Bound states of a network with nine attractive vertices and one lead

The wires are AB, AF, BC, BD, BE, CJ, EF, EH, FG, GJ, HI, IK of length 1. A half-infinite lead starts at D. A continuous ψ has the energy ∫ψ′² + Σαψ(vertex)², with α = −2 at C, D, G, H, I, J and K; α = −1 at A and F; α = 0 at B and E. Count the levels λ = −κ² below the continuum, and bound them.

Bounds on λ and κ are rounded outwards (lower ones down, upper ones up), and for the supersolution κ coth κℓ is rounded down and κ/sinh κℓ up. Percentages and factors come from the printed bounds, and are rounded up.

For given vertex values, named after the vertices, the least energy is approached with ψ linear on the wires and nearly constant on the leads:

A² + 4B² − D² + 3E² + 2F² − K² − 2AB − 2AF − 2BC − 2BD − 2BE − 2CJ − 2EF − 2EH − 2FG − 2GJ − 2HI − 2IK
= −(D + B)² − (K + I)² + (I − H)² − (H + E)² + (A − B − F)² + 4(E − B/4 − F/4)² + (15/4)(B − 4C/15 − F/3)² − (4/15)(C + 5F/4 + 15J/4)² + (3/4)(F − 4G/3 + 5J/3)² − (4/3)(G − J/2)² + 2J².

With five negative squares, there are exactly five negative levels.

Cutting every wire at its midpoint lowers all levels, and forcing ψ = 0 at a vertex's neighbours raises the lowest. Either way, each attractive vertex is left at the centre of a star, whose κ solves one equation.

vertex | cut star | pinned star
A | κ[2 tanh(κ/2)] = 1, κ ≤ 1.044 | unbound: Σ1/ℓ = 2 ≥ 1
C, G, H, I, J | κ[2 tanh(κ/2)] = 2, κ ≤ 1.544 | unbound: Σ1/ℓ = 2 ≥ 2
D | κ[1 + tanh(κ/2)] = 2, κ ≤ 1.279 | κ[1 + coth(κ)] = 2, κ ≥ 0.796
F | κ[3 tanh(κ/2)] = 1, κ ≤ 0.84 | unbound: Σ1/ℓ = 3 ≥ 1
K | κ[tanh(κ/2)] = 2, κ ≤ 2.4 | κ[coth(κ)] = 2, κ ≥ 1.91

So −5.76 ≤ λ₁ ≤ −3.64.

For given vertex values, the least energy plus κ²∫ψ² is a quadratic form. Its matrix Q has the diagonal α + κ×(leads) + Σκ coth κℓ and the off-diagonals −κ/sinh κℓ. At κ = 2.07, (κ coth κℓ, κ/sinh κℓ) is (2.136, 0.531) for ℓ = 1. Rounded down and applied to (1, 1, 1, 1, 1, 1, 1, 4, 13, 1, 51), Q gives

A: 3.272×1 − 0.531×(1 + 1) = 2.21
B: 8.544×1 − 0.531×(1 + 1 + 1 + 1) = 6.42
C: 2.272×1 − 0.531×(1 + 1) = 1.21
D: 2.206×1 − 0.531×1 = 1.675
E: 6.408×1 − 0.531×(1 + 1 + 4) = 3.222
F: 5.408×1 − 0.531×(1 + 1 + 1) = 3.815
G: 2.272×1 − 0.531×(1 + 1) = 1.21
H: 2.272×4 − 0.531×(1 + 13) = 1.654
I: 2.272×13 − 0.531×(4 + 51) = 0.331
J: 2.272×1 − 0.531×(1 + 1) = 1.21
K: 0.136×51 − 0.531×13 = 0.033

Such a positive vector with no negative row (a supersolution) makes Q positive semidefinite, so λ₁ ≥ −4.2849. In general Q has one negative pivot for each level below −κ². Take the pivots from A to K.

At κ = 2.066 they are 3.27, 8.45, 2.23, 2.17, 6.37, 5.27, 2.21, 2.22, 2.14, 2.01, 0.0011, and at 2.065 the negative one is K's −6.8×10⁻⁵, so −4.2684 ≤ λ₁ ≤ −4.2642.
At κ = 1.377 they are 2.13, 6.00, 1.04, 0.841, 4.58, 3.29, 0.961, 1.00, 0.579, 0.0014, −2.21, and at 1.376 the negative ones are J's −0.0031 and K's −1.0, so −1.8962 ≤ λ₂ ≤ −1.8933.
At κ = 1.01 they are 1.64, 4.84, 0.489, 0.135, 3.48, 2.05, 0.287, 0.354, −1.39, −5.02, 0.0042, and at 1.009 the negative ones are I's −1.4, J's −5.1 and K's −0.0015, so −1.0201 ≤ λ₃ ≤ −1.0180.
At κ = 0.922 they are 1.54, 4.58, 0.371, −0.049, 4.73, 2.58, 0.243, 0.373, −1.50, −0.437, 0.046, and at 0.921 the negative ones are D's −0.051, I's −1.5, J's −0.56 and K's −0.045, so −0.8501 ≤ λ₄ ≤ −0.8482.
At κ = 0.656 they are 1.28, 3.88, 0.055, −1.34, 3.25, 1.30, −0.387, 0.062, −13.6, −0.253, 0.071, and at 0.655 the negative ones are D's −1.4, G's −0.39, I's −14, J's −0.29 and K's −0.059, so −0.4304 ≤ λ₅ ≤ −0.4290.

Against those upper bounds, κ² of the deepest cut stars overstates the binding energies by at most 36%, 26%, a factor of 2.4, a factor of 2.9 and a factor of 5.6, and the supersolution, with κ set just above the numerical ground state's, overstates the first by at most 0.49%.

With R the inverse of the zero-energy form's matrix, changing one α by −1/Rᵥᵥ makes that form singular, and a level passes through zero.

vertex | α | Rᵥᵥ | the count becomes
A | −1 | 3 | 6 for α < −4/3
B | 0 | 1/2 | 6 for α < −2
C | −2 | −5/8 | 4 for α ≥ −2/5
D | −2 | −1/2 | 4 for α ≥ 0
E | 0 | 3/8 | 6 for α < −8/3
F | −1 | 1/2 | 6 for α < −3
G | −2 | −5/8 | 4 for α ≥ −2/5
H | −2 | −5/8 | 4 for α ≥ −2/5
I | −2 | 3/8 | 6 for α < −14/3
J | −2 | 1/2 | 6 for α < −4
K | −2 | −5/8 | 4 for α ≥ −2/5